A donor off centre in a square quantum well in a magnetic field

An electron between hard walls at z = 0 and 1.5 has H = ½(p + A)² − 1/r, with r measured from z = 0.1875 on the axis, and A = (−y, x), in effective atomic units. In the continuum, enclose E, the lowest level with L_z = −1, measured from (2/9)π² + 1.

Bounds are rounded outwards (lower ones down, upper ones up), with the costs Δ rounded down, and θ and the lowest K up. Percentages come from the printed bounds, and the one after “at most” is rounded up.

With ρ the distance in the plane, 1/r ≤ 1/ρ, and dropping the diamagnetic term gives the two-dimensional level n = 3/2, E ≥ −2/9 − 2, the last term being B(L_z − 1)/2.

Subband n is sin(nπz/1.5). The next six subbands, 2, 3, 4, 5, 6 and 7, cost 3, 8, 15, 24, 35 and 48 times (2/9)π² more than the lowest, or at least Δ = 6.57, 17.5, 32.8, 52.6, 76.7 and 105. Hydrogen's ground state and the diamagnetic inequality give ⟨1/r⟩ ≤ √(2⟨K⟩) for the whole kinetic energy K. The ratio of that bound to K's excess over the threshold falls as K grows. So in the higher subbands it is greatest at their lowest K, about 9.78, where it's √19.56/6.57 ≤ θ = 0.68. So 0.32Δ is left after the attraction. Let V(ρ) be the elements of 1/r from the lowest subband, with V₁ the diagonal one. Keeping that subband alone, the planar well of depth V₁ bounds E from above. Completing a square with each higher subband's remaining cost gives the deeper well W = V₁ + ΣV²/(0.32Δ), which bounds it from below. The table shows three of the V. Its W sums five, unrounded, and charges the rest of the variance to the sixth Δ.
ρ | 1/ρ | V₁ | V to 2 | V to 3 | V to 4 | variance of 1/r | W | 2.04/ρ − 1.655 + 0.5ρ²
0.06 | 16.7 | 2.61 | 1.8 | 1.3 | 0.89 | 6.5 | 4.58 | 32.3
0.09 | 11.1 | 2.43 | 1.5 | 0.93 | 0.57 | 3.7 | 3.71 | 21.0
0.1 | 10.0 | 2.37 | 1.4 | 0.85 | 0.50 | 3.2 | 3.51 | 18.8
0.2 | 5.00 | 2.00 | 0.91 | 0.36 | 0.14 | 0.99 | 2.42 | 8.57
0.3 | 3.33 | 1.73 | 0.62 | 0.16 | 0.040 | 0.42 | 1.92 | 5.19
0.5 | 2.00 | 1.36 | 0.33 | 0.028 | 4.9e-5 | 0.11 | 1.42 | 2.55
0.8 | 1.25 | 1.02 | 0.14 | −0.0084 | −5.0e-4 | 0.021 | 1.03 | 1.22
1 | 1.00 | 0.863 | 0.090 | −0.010 | 6.6e-4 | 0.0082 | 0.867 | 0.885
2 | 0.500 | 0.478 | 0.016 | −0.0036 | 7.9e-4 | 2.7e-4 | 0.478 | 1.37
3 | 0.333 | 0.326 | 0.0052 | −0.0013 | 3.4e-4 | 2.9e-5 | 0.326 | 3.53
The last column is proved to exceed W, so E ≥ −2 + 1.655 − 2.04²/(2·1.5²) ≥ −1.270. The mean squared separation along z is 2.25·(43/192 − 0.5/π²) ≈ 0.390, so far out V₁ ≈ 1/ρ − 0.195/ρ³.

Fine staircases put V₁'s level between −0.7769 and −0.7766, so E ≤ −0.7766. All the V² add up to the variance of 1/r in the lowest subband, so W's sum can stop after a few terms, with the remainder charged to the next Δ:
terms | next Δ | lower | gap/binding | seconds
0 | 6.57 | −0.7874 | 1.4% | 0.4
1 | 17.5 | −0.7870 | 1.3% | 0.4
2 | 32.8 | −0.7870 | 1.3% | 0.5
3 | 52.6 | −0.7870 | 1.3% | 0.4
5 | 105 | −0.7870 | 1.3% | 0.4
So one subband misses at most 1.4% of the binding energy, which is taken at the upper bound. The staircases' own error is 2.9% of the last gap.

The one-subband state has ⟨ρ⟩ ≈ 1.23 and ⟨V₁⟩ ≈ 0.803, and ⟨V²⟩/Δ is 0.020/6.57 ≈ 0.0030 for 2, 9.3e-4/17.5 ≈ 5.3e-5 for 3, 1.5e-4/32.8 ≈ 4.6e-6 for 4, 3.7e-5/52.6 ≈ 7.0e-7 for 5 and 9.3e-6/76.7 ≈ 1.2e-7 for 6 (uncertified).

Scaling the whole geometry, with each E measured from its own subband:
width | θ | lower | upper | gap/binding
0.45 | 0.2 | −0.923695 | −0.923325 | 0.040%
0.9 | 0.4 | −0.86171 | −0.86024 | 0.17%
1.2 | 0.54 | −0.82138 | −0.81741 | 0.49%
1.5 | 0.68 | −0.7870 | −0.7766 | 1.3%
1.8 | over 0.75 | not tried | – | –